Flux 0 or π in the Hubbard model on a chain with triangles, four-rings and five sites per cell

Spin-½ electrons move on an infinite one-dimensional lattice with sites A, B, C, D and E in each cell. Each cell's bonds, with the far end's cell offset in brackets, are of four types:
  α: A–C, C–E
  β: A–E
  γ: B–C, B–C(1)
  δ: B–D, D–B(1)
Coordination numbers are 2 for A, D and E, and 4 for B and C.

  H = −Σ_bonds t T_ij + Σ_sites U d_i,

with T_ij = Σ_σ (c†_iσ c_jσ + h.c.), n_i = n_i↑ + n_i↓ and d_i = n_i↑ n_i↓. Here t = 1 and U = 12. In a second model t has the opposite sign on C–E, in every cell. Which has the lower ground-state energy per site e, at n = 4/5, 1, 6/5, 8/5 and 9/5 electrons per site?

Bounds are rounded outwards (lower ones down, upper ones up). Gaps come from the printed numbers.

Only the product of signs around a ring matters. The mean diagonal element of the k-th power of the matrix −t_ij sums closed walks of k steps. For k = 2 to 5 it is 2.8, −1.2, 16.4 and −10 in the first model, and 2.8, 1.2, 16.4 and 10 in the second, so rings of three sites tell them apart.

Lower bounds come from Anderson's argument. In a symmetry-averaged state equivalent terms have equal means, so one cell of H − μ Σ n_i has the same mean as any cluster operator h with the same total coefficient for each type of term. That mean is at least the lowest level of h over all particle numbers, or the sum of these if several clusters share h. The equivalent sites are A ~ E. In the second model the symmetries may change signs of c, so within a type a hopping on a reversed bond counts with a minus sign. The coefficients are optimized on the sites A0 B0 C0 E0 (I) and B0 D0 B1 C1 (II), and then on A0 B0 C0 D0 E0 A1 C1 E1, there with T_ij and S_i·S_j allowed on further pairs (S_i the spin at i), in 9 s a point. Sites are named by position, so B1 is site B of cell 1. Upper bounds are from matrix-product states of bond dimension up to 56. The gap between the two is given relative to the energy that the upper bound gains over uncorrelated sites, filled at random so as to minimize just the on-site terms.

For the first model at n = 6/5, with sites numbered from 1 as listed, the coefficients on four sites, at μ = 10.43, round to
  h on I = −2(T_13 + T_34)/2 − T_14 − 0.11 T_23 + 24(d_1 + d_4)/2 + 0.22 d_2 + 5.96 d_3 − 20.86(n_1 + n_4)/2 − 0.13 n_2 − 5.01 n_3.
  h on II = −1.89(T_14 + T_34)/2 − 2(T_12 + T_23)/2 + 11.78(d_1 + d_3)/2 + 6.04 d_4 + 12 d_2 − 10.3(n_1 + n_3)/2 − 5.42 n_4 − 10.43 n_2.
With 0, 1, 2, … electrons the lowest levels are about 0.00, −11.73, −21.72, −26.59, −26.751, −26.750, −26.58, −24.39, −21.82 on I; 0.00, −10.81, −17.75, −22.97, −27.53, −27.595, −27.51, −25.43, −22.48 on II. The proved minima give e ≥ [−26.7512 − 27.5950 + 10.43 × 6]/5 ≥ 1.646. A separate certificate, not shown, has less rounded coefficients, and its own minima over all particle numbers give 1.647.

For the second, the coefficients on four sites, at μ = 10.1, round to
  h on I = −T_13 + T_34 − T_14 − 0.61 T_23 + 11.98 d_1 + 12.02 d_4 + 1.43 d_2 + 8.24 d_3 − 10.08 n_1 − 10.12 n_4 − 0.85 n_2 − 6.71 n_3.
  h on II = −1.39(T_14 + T_34)/2 − 2(T_12 + T_23)/2 + 10.57(d_1 + d_3)/2 + 3.76 d_4 + 12 d_2 − 9.25(n_1 + n_3)/2 − 3.39 n_4 − 10.1 n_2.
The levels are about 0.00, −11.10, −20.86, −27.54, −28.810, −28.811, −28.14, −25.67, −21.85 on I; 0.00, −10.45, −16.15, −20.49, −23.929, −23.933, −23.84, −22.10, −19.15 on II. The proved minima give e ≥ [−28.8111 − 23.9328 + 10.1 × 6]/5 ≥ 1.571.

The table's other lower bounds, including all those on 8 sites, come from separate certificates that are not shown. Unless stated otherwise, what follows uses the better lower bound in each row.
n | model | lower bound, 4 sites | lower bound, 8 sites | upper bound | uncorrelated sites | gap
4/5 | first | −0.829 | −0.875 | −0.706 | 0 | 17%
4/5 | second | −0.753 | −0.792 | −0.630 | 0 | 20%
1 | first | −0.378 | −0.401 | −0.254 | 0 | 49%
1 | second | −0.378 | −0.401 | −0.254 | 0 | 49%
6/5 | first | 1.647 | 1.608 | 1.770 | 2.400 | 20%
6/5 | second | 1.571 | 1.525 | 1.694 | 2.400 | 17%
8/5 | first | 6.355 | 6.396 | 6.523 | 7.200 | 19%
8/5 | second | 6.203 | 6.264 | 6.382 | 7.200 | 14%
9/5 | first | 9.062 | 9.057 | 9.127 | 9.600 | 14%
9/5 | second | 8.988 | 9.020 | 9.068 | 9.600 | 9.0%

The second energy minus the first lies, at
  n = 4/5: between −0.753 + 0.706 = −0.047 and −0.630 + 0.829 = 0.199, so these bounds do not decide. The trial energies differ by 0.076.
  n = 1: between −0.378 + 0.254 = −0.124 and −0.254 + 0.378 = 0.124, so these bounds do not decide. The energies are in fact equal: up to signs of c the second model reverses every t, and so does particle–hole conjugation.
  n = 6/5: between 1.571 − 1.770 = −0.199 and 1.694 − 1.647 = 0.047, so these bounds do not decide. The trial energies differ by −0.076.
  n = 8/5: between 6.264 − 6.523 = −0.259 and 6.382 − 6.396 = −0.014, so the second model is lower.
  n = 9/5: between 9.020 − 9.127 = −0.107 and 9.068 − 9.062 = 0.006, so these bounds do not decide. The trial energies differ by −0.059.
The 4-site bounds decide none of these.